Testing a local energy checked on a grid for a cosh-type well in two-dimensional hyperbolic space

(a) A particle in two-dimensional hyperbolic space of curvature −1 has H = −∇² + V with V = (1/2) cosh⁴r + (1/2) cosh²r + sech⁴r (ħ²/2m = 1), where r is the distance from a fixed point. E₀ is its lowest energy. The ground state has no node, so work among radial states. Here ∇²ψ = ψ″ + ψ′ coth r, with weight sinh r. Put y = sech²r ∈ (0, 1], so that y′ = −2y tanh r, tanh²r = 1 − y and V = 1/(2y²) + 1/(2y) + y². Let C be the least value of Hξ/ξ at y = 1/3, 2/3 and 1, where ξ > 0 has −ξ′/ξ = (1/y + 2/3) tanh r. Prove or refute the claim E₀ ≥ C.
(b) As in (a), with V = (1/2) cosh⁴r + 4 cosh²r + sech⁴r (which becomes 1/(2y²) + 4/y + y²) and −ξ′/ξ = (5 − 5y/2) tanh r.

Bounds are rounded outwards (lower ones down, upper ones up), and in the proof C is rounded towards E₀. Gaps and percentages come from the rounded numbers as printed.

(a) The local energy is 1/(2y²) + 1/(2y) + y² + (3/y − 1/3 + 2y/3) − (1/y² + 1/(3y) − 8/9 − 4y/9) = −1/(2y²) + 19/(6y) + 5/9 + 10y/9 + y², with the values
  y = 1/3: −9/2 + 19/2 + 5/9 + 10/27 + 1/9 = 163/27
  y = 2/3: −9/8 + 19/4 + 5/9 + 20/27 + 4/9 = 1159/216
  y = 1: −1/2 + 19/6 + 5/9 + 10/9 + 1 = 16/3
so C = 16/3 < 5.334. But at y = 1/6 it is −18 + 19 + 5/9 + 5/27 + 1/36 = 191/108, which is lower, so Barta's inequality with ξ does not give C.

For real W(r), integrating ‖ψ′ + Wψ‖² by parts gives H = A†A + U, with A = d/dr + W and U = V + div W − W², where div W = W′ + W coth r. As A†A ≥ 0, E₀ ≥ inf U, and a number lies under U if the difference can be written with no negative term. With W = (a/y + b + ky) tanh r, U = (1/2 − a²)/y² + (a² − 2ab + 3a + 1/2)/y + 2ab − 2ak − b² − a + b + (2ak + b² − 2bk + b − k)y + (2bk − k² + 3k + 1)y² + k²y³, and inf U is largest near a = 0.707, b = 1.66 and k = −0.685. For W = (7/(10y) + 17/10 − 18y/25) tanh r,
  div W = 21/(10y) + 1 + 121y/50 − 54y²/25 and W² = 49/(100y²) + 189/(100y) − 249/500 − 433y/100 + 1854y²/625 − 324y³/625
  U = 1/(100y²) + 71/(100y) + 749/500 + 27y/4 − 2579y²/625 + 324y³/625
  y²(U − 134/25) = 1/100 + 71y/100 − 1931y²/500 + 27y³/4 − 2579y⁴/625 + 324y⁵/625 = (1 − y)[(y − 1/2)²[y(1931/625 − 324y/625) + 69/2500] + (31/625)(y − 1/4)²] ≥ 0
so E₀ ≥ 134/25 = 5.36. That exceeds C, so the claim is true here.

Upper bound. The mean energy of any trial state is at least E₀. The state ψ = (sech r)^a has ⟨yⁿ⁺¹⟩/⟨yⁿ⟩ = (2a + 2n − 1)/(2a + 2n + 1), and kinetic energy 2a²/(2a + 1). So ⟨H⟩ = 2a²/(2a + 1) + (2a − 1)/(2(2a − 5)) + (2a − 1)/(2(2a − 3)) + (2a − 1)/(2a + 3), which has a minimum near a = 3.53, and a = 4 gives E₀ ≤ 32/9 + 7/6 + 7/10 + 7/11 = 2999/495 < 6.059.

A more flexible state does better. Take ψ = (1 − 2y/3)φ with φ = (sech r)^(9/2), so that ψ′/φ = (13y/3 − 9/2) tanh r. Averaging over the normalized φ², ⟨yⁿ⁺¹⟩/⟨yⁿ⟩ = (n + 4)/(n + 5), so ⟨1/y²⟩ = 2, ⟨1/y⟩ = 4/3, ⟨y⟩ = 4/5, ⟨y²⟩ = 2/3, ⟨y³⟩ = 4/7 and ⟨y⁴⟩ = 1/2. Then
  norm = ⟨1 − 4y/3 + 4y²/9⟩ = 1 − 16/15 + 8/27 = 31/135
  kinetic = ⟨81/4 − 237y/4 + 520y²/9 − 169y³/9⟩ = 81/4 − 237/5 + 1040/27 − 676/63 = 2413/3780
  potential = ⟨1/(2y²) − 1/(6y) − 4/9 + 2y/9 + y² − 4y³/3 + 4y⁴/9⟩ = 1 − 2/9 − 4/9 + 8/45 + 2/3 − 16/21 + 2/9 = 67/105
and E₀ ≤ (2413/3780 + 67/105)/(31/135) = 4825/868 < 5.559.

So 5.360 ≤ E₀ ≤ 5.559, a gap of 5.8% of the zero-point energy (3.45). Numerically (uncertified) E₀ ≈ 5.4286. On the same scale the lower bound misses it by 2.0%, and the upper bounds 6.059 and 5.559 by 18% and 3.8%. C ≈ 5.3333 lies below the numerical E₀ by 2.8% of that scale.

(b) The local energy is 1/(2y²) + 4/y + y² + (5 + 15y/2 − 15y²/2) − (25 − 50y + 125y²/4 − 25y³/4) = 1/(2y²) + 4/y − 20 + 115y/2 − 151y²/4 + 25y³/4, with the values
  y = 1/3: 9/2 + 12 − 20 + 115/6 − 151/36 + 25/108 = 316/27
  y = 2/3: 9/8 + 6 − 20 + 115/3 − 151/9 + 50/27 = 2275/216
  y = 1: 1/2 + 4 − 20 + 115/2 − 151/4 + 25/4 = 21/2
so C = 21/2 = 10.5. But at y = 1/2 it is 2 + 8 − 20 + 115/4 − 151/16 + 25/32 = 323/32, which is lower, so Barta's inequality with ξ does not give C.

With W = (a/y + b + ky) tanh r, U = (1/2 − a²)/y² + (a² − 2ab + 3a + 4)/y + 2ab − 2ak − b² − a + b + (2ak + b² − 2bk + b − k)y + (2bk − k² + 3k + 1)y² + k²y³, and inf U is largest near a = 0.707, b = 2.91 and k = −1.06. For W = (7/(10y) + 59/20 − 11y/10) tanh r,
  div W = 21/(10y) + 9/4 + 81y/20 − 33y²/10 and W² = 49/(100y²) + 91/(25y) + 1213/400 − 5461y/400 + 77y²/10 − 121y³/100
  U = 1/(100y²) + 123/(50y) − 313/400 + 7081y/400 − 10y² + 121y³/100
  y²(U − 53/5) = 1/100 + 123y/50 − 4553y²/400 + 7081y³/400 − 10y⁴ + 121y⁵/100 = (1 − y)[y(y − 1/2)²(7583/2400 − 121y/100) + (10609/2400)y(y − 127/206)² + 1/100] ≥ 0
so E₀ ≥ 53/5 = 10.6. That exceeds C, so the claim is true here.

Upper bound. The state ψ = (sech r)^a has ⟨yⁿ⁺¹⟩/⟨yⁿ⟩ = (2a + 2n − 1)/(2a + 2n + 1), and kinetic energy 2a²/(2a + 1). So ⟨H⟩ = 2a²/(2a + 1) + (2a − 1)/(2(2a − 5)) + 4(2a − 1)/(2a − 3) + (2a − 1)/(2a + 3), which has a minimum near a = 4.03, and a = 4 gives E₀ ≤ 32/9 + 7/6 + 28/5 + 7/11 = 10849/990 < 10.959.

A more flexible state does better. Take ψ = (1 − 2y/3)φ with φ = (sech r)^(11/2), so that ψ′/φ = (5y − 11/2) tanh r. Averaging over the normalized φ², ⟨yⁿ⁺¹⟩/⟨yⁿ⟩ = (n + 5)/(n + 6), so ⟨1/y²⟩ = 5/3, ⟨1/y⟩ = 5/4, ⟨y⟩ = 5/6, ⟨y²⟩ = 5/7, ⟨y³⟩ = 5/8 and ⟨y⁴⟩ = 5/9. Then
  norm = ⟨1 − 4y/3 + 4y²/9⟩ = 1 − 10/9 + 20/63 = 13/63
  kinetic = ⟨121/4 − 341y/4 + 80y² − 25y³⟩ = 121/4 − 1705/24 + 400/7 − 125/8 = 61/84
  potential = ⟨1/(2y²) + 10/(3y) − 46/9 + 16y/9 + y² − 4y³/3 + 4y⁴/9⟩ = 5/6 + 25/6 − 46/9 + 40/27 + 5/7 − 5/6 + 20/81 = 1699/1134
and E₀ ≤ (61/84 + 1699/1134)/(13/63) = 5045/468 < 10.780.

So 10.600 ≤ E₀ ≤ 10.780, a gap of 3.4% of the zero-point energy (5.22). Numerically (uncertified) E₀ ≈ 10.7154. On the same scale the lower bound misses it by 2.2%, and the upper bounds 10.959 and 10.780 by 4.7% and 1.2%. C = 10.5 lies below the numerical E₀ by 4.1% of that scale.